Casimir bounds for spins 1 on a polyhedron of 6 triangles and 4 quadrilaterals

All 9 sites have spin s = 1. H = Σ J Sᵢ·Sⱼ over 17 bonds:
J = 1 on the path 1–2–…–9, 1–5, 1–7, 2–5, 2–7, 3–7, 4–9, 5–8, 6–8, 7–9
Bound E₀, the lowest of its 19,683 energies, by splitting H into solvable pieces.

Bounds are rounded outwards (lower ones down, upper ones up). Gaps, the slack and its shares come from the printed numbers.

If H is a sum of pieces, E₀ is at least the sum of their lowest eigenvalues. S(A) sums the spins on the sites A, so S(A)² = Σ s(s+1) + 2Σ Sᵢ·Sⱼ. Two such spins of sizes a and b, coupled to c (written a ⊗ b → c), have S(A)·S(B) = [c(c+1) − a(a+1) − b(b+1)]/2. Images are under (1 6)(2 8)(3 9).

Minimizing each bond, E₀ ≥ −17×1×(1 + 1) = −34. That would need S₇·S(1,2,3,6,8,9) = −6×2 = −12, below its minimum −7.

A star is a site with some of its neighbours. A linear program shares the couplings among stars:
  0.5 S₇·S(1,2,3,6,8,9) ≥ −0.5×1×(6 + 1) = −3.5
  0.5 S₅·S(1,2,4,6,8) ≥ −0.5×1×(5 + 1) = −3
  0.5 S₂·S(1,3,5,7) ≥ −0.5×1×(4 + 1) = −2.5; likewise S₈·S(5,6,7,9)
  0.5 S₁·S(2,5,7) ≥ −0.5×1×(3 + 1) = −2; likewise S₆·S(5,7,8)
  0.5 S₃·S(2,4,7) ≥ −0.5×1×(3 + 1) = −2; likewise S₉·S(4,7,8)
  0.5 S₄·S(3,5,9) ≥ −0.5×1×(3 + 1) = −2
Pairs in several pieces get their full J: 2×0.5 = 1 on 1–2, 1–5, 1–7, 2–3, 2–5, 2–7, 3–4, 3–7, 4–5 (and pairs equivalent by symmetry). So E₀ ≥ −3.5 − 3 − 2×2.5 − 2×2 − 2×2 − 2 = −21.5. No weights do better: ⟨Sᵢ·Sⱼ⟩ = −1.75 on 1–2, 6–8; −1.25 on 1–5, 2–5, 5–6, 5–8; −1 on 1–7, 2–3, 2–7, 4–5, 6–7, 7–8, 8–9; −1.5 on 3–4, 3–7, 4–9, 7–9 obeys all such inequalities at this energy. But it makes S(1,2,5)² = 6 + 2×(−1.75 − 2×1.25) = −2.5, below its minimum 0.

Adding triangles:
  S₄·S(3,5,9) ≥ −1×(3 + 1) = −4
  0.5 S(1,2,5)² ≥ 0; likewise S(5,6,8)²
  0.5 S(2,3,7)² ≥ 0; likewise S(7,8,9)²
  S₇·S(1,6) ≥ −1×(2 + 1) = −3
Subtract the squares' s(s+1) terms, 6×2 = 12. So E₀ ≥ −4 − 3 − 12 = −19. Bicliques such as S(5,7)·S(1,2,6,8) gain nothing.

Any state's mean energy bounds E₀ from above. A collinear state with 2, 4, 7, 8 down frustrates 1–5, 2–7, 5–6, 7–8 and gives −13×1 + 4×1 = −9. In a coupled state Sᵢ acts as gᵢS(A) (projection theorem), with g = 1 at first. Joining A to B adds the energy K times the product S(A)·S(B), where K = Σ J gᵢgⱼ over the bonds between them:
  Align S(1,6) to 2: g = 1/2.
  Align S(2,4) to 2: g = 1/2.
  S(2,4) with S₃, 2 ⊗ 1 → 1: product (2 − 6 − 2)/2 = −3, K = 2×1×(1/2) = 1, energy −3; g scales by (6 − 3)/2 = 3/2 and −1/2.
  S(1,6) with S₇, 2 ⊗ 1 → 1: product (2 − 6 − 2)/2 = −3, K = 2×1×(1/2) = 1, energy −3; g scales by (6 − 3)/2 = 3/2 and −1/2.
  S(2,3,4) with S₈, 1 ⊗ 1 → 2: product (6 − 2 − 2)/2 = 1, K = 0, energy 0; g scales by 1/2 and 1/2.
  S(2,3,4,8) with S₉, 2 ⊗ 1 → 1: product (2 − 6 − 2)/2 = −3, K = 1×(3/8) + 1×(1/2) = 0.875, energy −2.625; g scales by (6 − 3)/2 = 3/2 and −1/2.
  S(1,6,7) with S(2,3,4,8,9), 1 ⊗ 1 → 2: product (6 − 2 − 2)/2 = 1, K = 1×(9/16)×(3/4) + 1×(3/4)×(3/4) + 1×(−1/2)×(9/16) + 1×(−1/2)×(−3/8) + 1×(−1/2)×(3/4) + 1×(−1/2)×(−1/2) = 49/64, energy 49/64; g scales by 1/2 and 1/2.
  S(1,2,3,4,6,7,8,9) with S₅, 2 ⊗ 1 → 1: product (2 − 6 − 2)/2 = −3, K = 3×1×(3/8) + 2×1×(9/32) = 1.6875, energy −5.0625.
So E₀ ≤ −2×3 − 2.625 + 49/64 − 5.0625 = −827/64, with S = 1.

method | certified E₀ | relative gap to −13.859
17 bonds | ≥ −34.000 | 145%
+ 125 stars | ≥ −21.500 | 55%
+ 6 triangles | ≥ −19.000 | 37%
+ 16 bicliques | ≥ −19.000 | 37%
+ mixtures of S(A)², S(B)², S(A)·S(B) (0.3 s) | ≥ −14.948 | 7.9%
SDP, ⟨O†O⟩ ≥ 0 for O linear in the spins (21 moments, <0.1 s) | ≥ −20.258 | 46%
SDP, O quadratic (372 moments, 0.2 s) | ≥ −14.328 | 3.4%
collinear | ≤ −9.000 | 35%
coupled | ≤ −12.921 | 6.8%
diagonalization (blocks ≤ 750, 0.3 s) | −13.860 to −13.859 | 0

Uncertified ⟨Sᵢ·Sⱼ⟩, averaged over images, in the ground state (coupled state in brackets): −0.357 (0.492) on 1–2, −0.533 (−1.125) on 1–5, −1.335 (−1.500) on 1–7, −1.363 (−1.500) on 2–3, −1.068 (−0.984) on 2–5, 0.005 (−0.328) on 2–7, −1.286 (−1.313) on 3–4, −0.523 (0.219) on 3–7, −0.937 (−0.844) on 4–5. The last split's slack, −13.859 + 19 = 5.141, divides among its pieces by how far their means in that state (from unrounded correlations) exceed their minima:
piece | mean | minimum | share with images
0.5 S(2,3,7)² | 1.12 | 0 | 44%
0.5 S(1,2,5)² | 1.04 | 0 | 40%
S₄·S(3,5,9) | −3.51 | −4 | 10%
S₇·S(1,6) | −2.67 | −3 | 6%

Diagonalization finds S = 1 for the ground state. It puts other total spins, led by 0, above −13.658, so at least 0.201 higher.